Bounds on the magnetization curve of the spin-1/2 Heisenberg antiferromagnet on a bond-depleted simple cubic lattice, J = (1/2, 1/2, 1)

Spins 1/2 sit on an infinite simple cubic lattice with 1/3 of its bonds removed. Its 3D cell has eight sites (A1 to A4, B1 to B4), and A2(0,1,0) is A2 shifted by (0,1,0) cells. Each cell's 16 bonds form three symmetry classes:
class 1, J₁ = 1/2: A1–A2, A1–A2(0,1,0), A1–A4, A1–A4(0,0,1), A2–A3, A2–A3(0,0,1), A3–A4, A3–A4(0,−1,0) (making sheets)
class 2, J₂ = 1/2: B1–B2, B1–B3, B2–B4, B3–B4 (making squares)
class 3, J₃ = 1: A1–B4, A2–B3(−1,0,0), A3–B1, A4–B2(−1,1,−1) (making dimers)
H = Σ J Sᵢ·Sⱼ − h Σ Sᶻᵢ counts each bond once, with ħ = 1. Bound the ground-state energy per site e at every h ≥ 0, and the field h* at which all spins become polarized.

Decimal bounds and ranges are rounded outwards (lower ends down, upper ends up). Gaps come from the rounded bounds.

Let c₁, c₂, c₃ be the mean of ⟨S·S⟩ over each class, and m that of ⟨Sᶻ⟩, which by site letter is m = (1/2)m(A) + (1/2)m(B). Then e = (1/2)c₁ + (1/4)c₂ + (1/2)c₃ − hm. A piece with total spin T has Tᶻ ≤ T, so any rising line under its levels, plotted against T, is an operator inequality in Tᶻ. Averaged over the piece's symmetry copies, it holds for these means in any state. S₁, S₂, … are a piece's spins as listed, and a sum of spins shares its letter with its quantum number.

The bond A1–A2 has levels −3/4, 1/4 at T = 0, 1, so c₁ ≥ max[−3/4, 2m(A) − 3/4].
The bond B1–B2 likewise gives c₂ ≥ max[−3/4, 2m(B) − 3/4].
The bond A1–B4 likewise gives c₃ ≥ max[−3/4, m(A) + m(B) − 3/4].
(a) On the five-arm star {A1, A2, A4, B4, A2(0,1,0), A4(0,0,1)}, K = S₂+…+S₆ and T = S₁+K give S₁·K = (1/2)T(T+1) − (1/2)K(K+1) − 3/8. Its lowest level for each T is −3/4, −5/4, −7/4, 5/4 at T = 0, 1, 2, 3, and Tᶻ averages to 5m(A) + m(B). So
  4c₁ + c₃ ≥ max[−7/4, 15m(A) + 3m(B) − 31/4].
(b) On the three-arm star {B1, A3, B2, B3}, K = S₂+S₃+S₄ and T = S₁+K give S₁·K = (1/2)T(T+1) − (1/2)K(K+1) − 3/8. Its lowest level for each T is −3/4, −5/4, 3/4 at T = 0, 1, 2, and Tᶻ averages to m(A) + 3m(B). So
  2c₂ + c₃ ≥ max[−5/4, 2m(A) + 6m(B) − 13/4].
(c) On the square {A1, A3, A2, A4} (opposite corners first), K = S₁+S₂, L = S₃+S₄ and T = K+L give K·L = (1/2)T(T+1) − (1/2)L(L+1) − (1/2)K(K+1). Its lowest level for each T is −2, −1, 1 at T = 0, 1, 2, and Tᶻ averages to 4m(A). So
  4c₁ ≥ max[−2, 4m(A) − 2, 8m(A) − 3].

Minimizing e under these, with c₁ ≤ 1/4, c₂ ≤ 1/4, c₃ ≤ 1/4, |m(A)| ≤ 1/2 and |m(B)| ≤ 1/2, gives a broken line:
h | optimal c₁, c₂, c₃ | optimal m(A), m(B) | e ≥
0 to 1/2 | −1/4, −1/4, −3/4 | −1/4, 1/4 | −9/16
1/2 to 2 | −1/3, −5/12, −5/12 | 1/6, 1/6 | −23/48 − (1/6)h
2 to 3 | −1/4, 1/4, 0 | 1/4, 1/2 | −1/16 − (3/8)h
above 3 | 1/4, 1/4, 1/4 | 1/2, 1/2 | 5/16 − (1/2)h
As e is concave in h, and its slope is at least −1/2, only the corners need proof, each by a positive combination of the inequalities:
  h = 0: e = (1/4)c₃ + (1/8)(4c₁ + c₃) + (1/8)(2c₂ + c₃) ≥ −3/16 − 7/32 − 5/32 = −9/16
  h = 1/2: e = (1/4)(c₃ − m(A) − m(B)) + (1/8)(4c₁ + c₃) + (1/8)(2c₂ + c₃) ≥ −3/16 − 7/32 − 5/32 = −9/16
  h = 2: e = (1/4)(c₂ − 2m(B)) + (1/2)(c₃ − m(A) − m(B)) + (1/2)(c₁ − m(A)) ≥ −3/16 − 3/8 − 1/4 = −13/16
  h = 3: e = (1/2)(−m(B)) + (1/2)(c₁ − 2m(A)) + (1/4)(c₂ − 2m(B)) + (1/2)(c₃ − m(A) − m(B)) ≥ −1/4 − 3/8 − 3/16 − 3/8 = −19/16

Trial states give upper bounds. In the cone state the spins have azimuth 0° at A1, 180° at A2, 0° at A3, 180° at A4, 180° at B1, 0° at B2, 0° at B3, 180° at B4 in every cell, and one polar angle θ. So e ≤ −(5/16) sin²θ + (5/16) cos²θ − (1/2)h cos θ, which is least at cos θ = (2/5)h, up to 1.
State 1 has each class-3 bond at its lowest level with T = Tᶻ = 0: c₁ = 0, c₂ = 0, c₃ = −3/4 and m = 0, so e ≤ −3/8.
State 2 has all spins up: c₁ = 1/4, c₂ = 1/4, c₃ = 1/4 and m = 1/2, so e ≤ 5/16 − (1/2)h.

The pieces are added one at a time below. Gaps are relative to 0.375, the size of the trial energy at h = 0. The last column is what the inequalities allow once e is at most the trial energy, before that is rounded.
h | e ≥ from bonds | with (a) | with (b) | with (c) | e ≤ | gap | m over its saturated value
0 | −0.938 | −0.688 | −0.563 | −0.563 | −0.375 (state 1) | 50% | ≤ 0.44
0.5 | −0.938 | −0.688 | −0.563 | −0.563 | −0.375 (state 1) | 50% | ≤ 0.59
1 | −0.938 | −0.716 | −0.654 | −0.646 | −0.412 (cone) | 62% | ≤ 0.78
1.5 | −0.938 | −0.771 | −0.745 | −0.730 | −0.537 (cone) | 51% | ≤ 0.87
2 | −0.938 | −0.855 | −0.855 | −0.813 | −0.712 (cone) | 27% | 0.20 to 0.95
2.5 | −1.063 | −1.021 | −1.021 | −1.000 | −0.937 (state 2) | 17% | 0.50 to 1.00

Above h = 3 the lower bound equals the polarized state's energy, so h* ≤ 3. The cone is lower than that state up to h = 5/2. Small tilts εu, with u = 5, −5, 5, −5, −2, 2, 2, −2 on A1, A2, A3, A4, B1, B2, B3, B4, do better. As Σ(uᵢ − uⱼ)² is 800, 64 and 196 by class, they change a cell's energy by ε²/2 times hΣSᵢuᵢ² − ΣJSᵢSⱼ(uᵢ − uⱼ)² = 58h − 157, which is negative for h < 157/58. So 2.706 ≤ h* ≤ 3.000.